Dicke model of 20 + 2 qubits with a diamagnetic term and a direct dipole coupling

Qubits with Pauli matrices X, Y, Z form groups of N = 20 and 2, and Σₛ sums over group s. They couple to an untruncated mode through q = a + a† and yₛ = ΣₛXᵢ/√Nₛ. In units of a's quantum,
H = a†a + 0.125Σ₁Zᵢ + 0.5Σ₂Zᵢ + 0.1q² + 0.5qy₁ + 0.6qy₂ − 0.25y₁y₂.
Enclose the ground energy E over all spin sectors, and ⟨q²⟩.

Bounds are rounded outwards (lower ones down, upper ones up), and product states' energies are rounded up. Gaps come from the printed numbers.

With |A|² = A†A, a†a = |a − a†|²/4 + q²/4 − 1/2, so the commuting coordinates x = (q, y₁, y₂) have the potential xᵀKx/4, with K = [1.4, 1, 1.2; 1, 0, −0.5; 1.2, −0.5, 0]. The qubits' splittings are Δ = 0.25, 1. If each group were an oscillator (Holstein–Primakoff), the squared frequencies would be the eigenvalues of diag(1, 0.25, 1)(K + diag(0, 0.25, 1)), so z³ − 2.4625z² − 0.2025z + 0.64 = 0 and z ≈ −0.500, 0.525, 2.44. A negative root means that ⟨X⟩ = 0 is unstable at large N, so there is no estimate. A product state with ⟨X⟩ = 0.976, 0.982, and each mode in its best Gaussian state, gives E ≤ −8.65296. Ritz's method on 1488 permutation-symmetric states about it gives E ≤ −8.65928, a gain of C ≈ 0.00632.

From below, subtract |A|²/4 for one operator A on each mode and each qubit, as if the ground state were a Gaussian in x.
For a: A = (a − a†) + 1.179q + 0.882y₁ + 0.885y₂. Its commutator leaves (1.179 − 1)/2 = 0.0895.
For a qubit of group 1: A = −icY + 1.071(X − y₁/√20) + (0.051q + 0.168y₁ − 0.359y₂)/√20. Its own X has the weight 1.071 + (0.168 − 1.071)/20 = 1.02585, so c = 0.25/1.02585 ≈ 0.24370 makes the commutator supply 0.125Z. In the sum over the group, Σ(X − y/√N)² = N − y² and its cross terms cancel, so the group costs 20(c² + 1.071²)/4 ≤ 6.03216.
For a qubit of group 2: A = −icY + 2.303(X − y₂/√2) + (0.083q − 0.583y₁ + 2.094y₂)/√2. Its own X has the weight 2.303 + (2.094 − 2.303)/2 = 2.1985, so c = 1/2.1985 ≈ 0.45486, and the cost is 2(c² + 2.303²)/4 ≤ 2.75536.
Let W's rows be the linear forms in x that end each A. What is left of K is
K + diag(0, 1.071², 2.303²) − WᵀW = [0.000469, −0.000057, 0.001092; −0.000057, 0.001004, 0.000544; 0.001092, 0.000544, 0.006867].
That is positive semidefinite, with the nonzero pivots 4.7e-4, 0.0010, 0.0039, so E ≥ 0.0895 − 6.03216 − 2.75536 = −8.69802.

With more digits, and with parts of W left out:
restriction | lower bound | gap/C | time
no x in the mode's A (adiabatic) | −9.246 | 93 | 10 ms
W diagonal | −9.500 | 133 | 10 ms
no q in the qubits' A | −8.691 | 5.0 | 10 ms
no y in the mode's A | −9.232 | 91 | 10 ms
no restriction | −8.68871 | 4.7 | 10 ms

Re-optimized squares give H + 0.05q² ≥ −7.8438 and H − 0.01q² ≥ −8.88774. Subtracting E ≤ −8.65928 and dividing shows 16.3096 ≤ ⟨q²⟩ ≤ 22.846 in the ground state, where a's vacuum has 1.

With one thing changed, and C taken afresh in each row:
change | product state's ⟨X⟩ | its energy | oscillator estimate | E | gap/C
mode–qubit couplings × 0.25 | 0.483, 0.664 | −3.472 | unstable | [−3.567, −3.541] | 0.38
× 0.5 | 0.812, 0.9 | −4.146 | unstable | [−4.223, −4.167] | 2.7
× 0.75 | 0.938, 0.961 | −5.885 | unstable | [−5.938, −5.897] | 3.4
× 1.5 | 0.994, 0.995 | −16.9624 | unstable | [−16.9822, −16.9648] | 7.3
× 2 | 0.998, 0.998 | −28.7807 | unstable | [−28.7930, −28.7818] | 10
each N × 4 | 0.976, 0.982 | −34.8866 | unstable | [−34.9208, −34.8928] | 4.5
each N × 20 | 0.976, 0.982 | −174.7997 | unstable | [−174.8336, −174.8059] | 4.5